Order of two Bloch levels at k = (0, 1/2, 0) in a monoclinic lattice with space group Pm

A particle in the infinite continuum has H = −∇² + V, with

V = 0.1 C₁ + 0.1 C₂ + 0.1 C₃ − 0.05 C₄
C₁ = cos y
C₂ = sin x
C₃ = cos x cos y
C₄ = sin(x − z)

The coordinates are the phases bᵢ·r of the cell's reciprocal basis, so ∇² = ∂x² + 0.5∂x∂z + 0.75∂y² + 2∂z², with energies in units of ħ²b₁²/2m. Reciprocal vectors G = (h, j, l) have integer entries, and |G|² = h² + 0.5hl + 0.75j² + 2l².

At Bloch vector k = (0, 1/2, 0), sector A is even under (x, y, z) → (x, −y, z). Sector B is odd under (x, −y, z). Bound their lowest levels, E_A and E_B, and Δ = E_B − E_A.

Bounds are rounded outwards (lower ones down, upper ones up), and each term in a sum's upper bound is rounded up. Percentages and bounds on Δ come from the printed numbers.

Term by term V ≥ −(0.1×1 + 0.1×1 + 0.1×1 + 0.05×1) = −0.35, and subdividing the cell proves V ≥ v = −0.292.

Sector A has symmetrized waves of kinetic energy 0.1875, 1.1875, 1.1875, …, of which six are needed.

function | kinetic energy t | mean square
f₁ = cos(y/2) | 0.1875 | 1/2
f₂ = cos x cos(y/2) | 1.1875 | 1/4
f₃ = sin x cos(y/2) | 1.1875 | 1/4
f₄ = cos(3y/2) | 1.6875 | 1/2
f₅ = cos x cos(3y/2) | 2.6875 | 1/4
f₆ = sin(x − z) cos(y/2) | 2.6875 | 1/4

C₁f₁ = (1/2) f₁ + (1/2) f₄
C₂f₁ = f₃
C₃f₁ = (1/2) f₂ + (1/2) f₅
C₄f₁ = f₆
Vf₁ = 0.05 f₁ + 0.05 f₂ + 0.1 f₃ + 0.05 f₄ + 0.05 f₅ − 0.05 f₆

So f₁ has energy θ = 0.1875 + 0.05 = 0.2375, and squared couplings (after normalization) w₂ = 0.05²/2 = 0.00125, w₃ = 0.1²/2 = 0.005, w₄ = 0.05² = 0.0025, w₅ = 0.05²/2 = 0.00125 and w₆ = 0.05²/2 = 0.00125. Orthogonal to f₁, H ≥ t + v ≥ 1.1875 − 0.292 = 0.8955. By the Schur complement, any E below 0.8955 with Σ w/(t + v − E) ≤ θ − E is a lower bound. At E = 0.224 the sum is 0.00625/0.6715 + 0.0025/1.1715 + 0.0025/2.1715 ≤ 0.0094 + 0.0022 + 0.0012 = 0.0128, and θ − E = 0.0135, so E_A ≥ 0.224. Temple's inequality, with variance Σw = 0.01125 and the second level at least 0.8955, gives 0.2375 − 0.01125/0.658 ≥ 0.220. V averages 0.05 in f₃, so f₁ + u f₃ has energy (0.2375 + 0.1 u + 0.61875 u²)/(1 + 0.5 u²), and u = −0.1 gives E_A ≤ 0.233.

Sector B starts at t = 0.1875, 1.1875, 1.1875, …, of which six are needed.

function | t | mean square
g₁ = sin(y/2) | 0.1875 | 1/2
g₂ = sin x sin(y/2) | 1.1875 | 1/4
g₃ = cos x sin(y/2) | 1.1875 | 1/4
g₄ = sin(3y/2) | 1.6875 | 1/2
g₅ = cos x sin(3y/2) | 2.6875 | 1/4
g₆ = sin(x − z) sin(y/2) | 2.6875 | 1/4

C₁g₁ = −(1/2) g₁ + (1/2) g₄
C₂g₁ = g₂
C₃g₁ = −(1/2) g₃ + (1/2) g₅
C₄g₁ = g₆
Vg₁ = −0.05 g₁ + 0.1 g₂ − 0.05 g₃ + 0.05 g₄ + 0.05 g₅ − 0.05 g₆

Here θ = 0.1875 − 0.05 = 0.1375, and w₂ = 0.1²/2 = 0.005, w₃ = 0.05²/2 = 0.00125, w₄ = 0.05² = 0.0025, w₅ = 0.05²/2 = 0.00125 and w₆ = 0.05²/2 = 0.00125. E must stay below 1.1875 − 0.292 = 0.8955. At E = 0.126 the sum is 0.00625/0.7695 + 0.0025/1.2695 + 0.0025/2.2695 ≤ 0.0082 + 0.0020 + 0.0012 = 0.0114, and θ − E = 0.0115, so E_B ≥ 0.126. Temple's inequality, with variance Σw = 0.01125, gives 0.1375 − 0.01125/0.758 ≥ 0.122. V averages −0.05 in g₂, so g₁ + u g₂ has energy (0.1375 + 0.1 u + 0.56875 u²)/(1 + 0.5 u²), and u = −0.1 gives E_B ≤ 0.133.

So far −0.107 ≤ Δ ≤ −0.091, which already puts B lower. Now let P project on a sector's n functions of least kinetic energy, listed above or not. Ritz's upper bound ignores the rest. Schur's lower bound keeps the couplings to them, but lowers V to −0.292 among them. Aronszajn's lowers W = V + 0.292 ≥ 0 to WP(PWP)⁻¹PW, and also bounds the second level, which Temple's inequality needs.

sector | n | Ritz (upper) | Schur | Aronszajn | Temple | (upper − best lower)/splitting | time
A | 1 | 0.238 | 0.224 | 0.225 | 0.220 | 13% | 4 ms
A | 3 | 0.2313 | 0.2281 | 0.2281 | 0.2264 | 3.2% | 5 ms
A | 10 | 0.228697 | 0.228685 | 0.228685 | 0.228652 | 0.012% | 5 ms
A | 23 | 0.2286884 | 0.2286862 | 0.2286862 | 0.2286774 | 0.0022% | 6 ms
A | 56 | 0.22868636 | 0.22868634 | 0.22868634 | 0.22868623 | 2.0×10⁻⁵% | 10 ms
B | 1 | 0.138 | 0.126 | 0.126 | 0.122 | 12% | 4 ms
B | 3 | 0.1313 | 0.1280 | 0.1281 | 0.1260 | 3.2% | 3 ms
B | 10 | 0.128565 | 0.128553 | 0.128553 | 0.128518 | 0.012% | 4 ms
B | 23 | 0.1285562 | 0.1285539 | 0.1285540 | 0.1285447 | 0.0022% | 5 ms
B | 56 | 0.12855411 | 0.12855409 | 0.12855409 | 0.12855397 | 2.0×10⁻⁵% | 11 ms

Hence −0.10013227 ≤ Δ ≤ −0.10013223, and B is lower. Among all the levels at this k (uncertified), E_A is band 2 and E_B is band 1.

First-order perturbation theory gives Δ = −0.1. Second order gives 0.2375 − 0.00625/1 − 0.0025/1.5 − 0.0025/2.5 ≈ 0.228583 for A, which is provably too low, by about 0.10% of |Δ|. For B it gives 0.1375 − 0.00625/1 − 0.0025/1.5 − 0.0025/2.5 ≈ 0.128583, which is provably too high, by about 0.029% of |Δ|.

Against E_A ≈ 0.228686346 (from a more precise calculation), at n = 10 the Ritz value, 0.228696002, is 0.000009656 too high and the Schur bound, 0.228685553, is 0.000000793 too low. The omitted part of the state has mean kinetic energy 4.6 and mean potential 0.04 (uncertified), where the bound assumes −0.292. Giving every omitted function the least of their kinetic energies, 3.6875, makes the Schur bound 0.228682189, which multiplies its error by 5.2. Using the floor −0.35 instead makes the Schur bound 0.228685402, which multiplies its error by 1.2.